A local average in the three-state Potts ferromagnet in a field on the bilayer kagome lattice

The infinite bilayer kagome lattice has sites A to F in each cell (x,y). The bonds are A–B, A–C, A–C(−1,0), A–E, A–E(0,−1), B–D, B–D(−1,0), B–F, B–F(0,−1), C–D, C–E, C–E(1,−1), D–F, D–F(1,−1), E–F and their translates, where a bare letter means cell 0. Each site has a colour a, b or c. δᵢⱼ is 1 for equal colours, uᵢ is 1 for colour a, and both are otherwise 0. The Boltzmann weight has a factor (4/3)^δᵢⱼ for each bond and (4/3)^uᵢ for each site. Bound ⟨uᵢ⟩ on site A, averaged over the lattice's symmetries, in any periodic Gibbs state.

Bounds are rounded outwards (lower ones down, upper ones up), and the gaps between them come from the printed numbers.

Averaging over lattice symmetries and exchanging b and c keeps a state Gibbs. In a Gibbs state any finite set of free sites has Boltzmann probabilities given its boundary (the Dobrushin–Lanford–Ruelle equations), but the boundary's distribution is unknown. So any quantity's average lies between its least and greatest conditional mean, and terms that average to zero by symmetry may be added to it first. The tables give these conditional means, with one boundary state for each distinct row of means, and in each ⟨X⟩ is the wanted average.

Let site 0 = A be free, with the boundary 1 = B, 2 = C, 3 = C(−1,0), 4 = E, 5 = E(0,−1). Take X = u₀ and Y = (u₁ + u₂ + u₃ + u₄ + u₅)/5. By symmetry ⟨X⟩ = ⟨Y⟩.
boundary | odds a:b:c | X | Y | X + (23/19)(X − Y) | X + (X − Y)
aaaaa | 4096:729:729 | 0.7375 | 1 | 0.420 | 0.475
aaaab | 1024:324:243 | 1024/1591 | 4/5 | 0.454 | 3876/7955
aaabb | 256:144:81 | 256/481 | 3/5 | 0.450 | 0.464
aaabc | 64:27:27 | 32/59 | 3/5 | 0.473 | 0.485
aabbb | 64:64:27 | 64/155 | 2/5 | 0.429 | 0.426
aabbc | 16:12:9 | 16/37 | 2/5 | 0.472 | 0.465
abbbb | 144:256:81 | 144/481 | 1/5 | 0.41967 | 0.399
abbbc | 12:16:9 | 12/37 | 1/5 | 0.475 | 0.449
abbcc | 1:1:1 | 1/3 | 1/5 | 0.495 | 0.467
bbbbb | 324:1024:243 | 0.2036 | 0 | 0.450 | 0.407
bbbbc | 27:64:27 | 27/118 | 0 | 0.506 | 0.458
bbbcc | 9:16:12 | 9/37 | 0 | 0.538 | 0.486
X + (23/19)(X − Y) is least at abbbb, so ⟨X⟩ ≥ 0.4196. X + (X − Y) is greatest at aaaab, so ⟨X⟩ ≤ 3876/7955.

Using every such identity gives a linear program for the boundary states' probabilities. Each row below adds one set of free sites, which replaces any that it contains. Gaps are relative to |⟨uᵢ⟩ − 1/3|, the distance from random states, which is 0.131 at the last row's midpoint.
region added | unknowns | ⟨uᵢ⟩ ≥ | ⟨uᵢ⟩ ≤ | gap | time
each single site | 44 | 0.435 | 0.487 | 40% | 0.01 s
C(−1,0), A | 574 | 0.4593 | 0.4689 | 7.3% | 0.2 s
A, B | 1,055 | 0.4599 | 0.4685 | 6.6% | 1 s

In row 2, the range is [0.2299, 0.7103] from one region and its own symmetries alone, [0.4321, 0.4821] with identities between single sites and [0.4528, 0.4745] with those between pairs. The largest shifts, in total variation, that each neighbour alone can cause in a site's distribution sum to as much as 5×0.1193 ≈ 0.597, so Dobrushin's criterion proves the Gibbs state unique. With the weight (4/3)^(δᵢⱼ) changed to w^(δᵢⱼ), row 2 gives [0.4134, 0.4137] at w = 11/10, [0.4302, 0.4323] at w = 6/5, [0.5468, 0.7080] at w = 5/3 and [0.0281, 0.9788] at w = 5/2.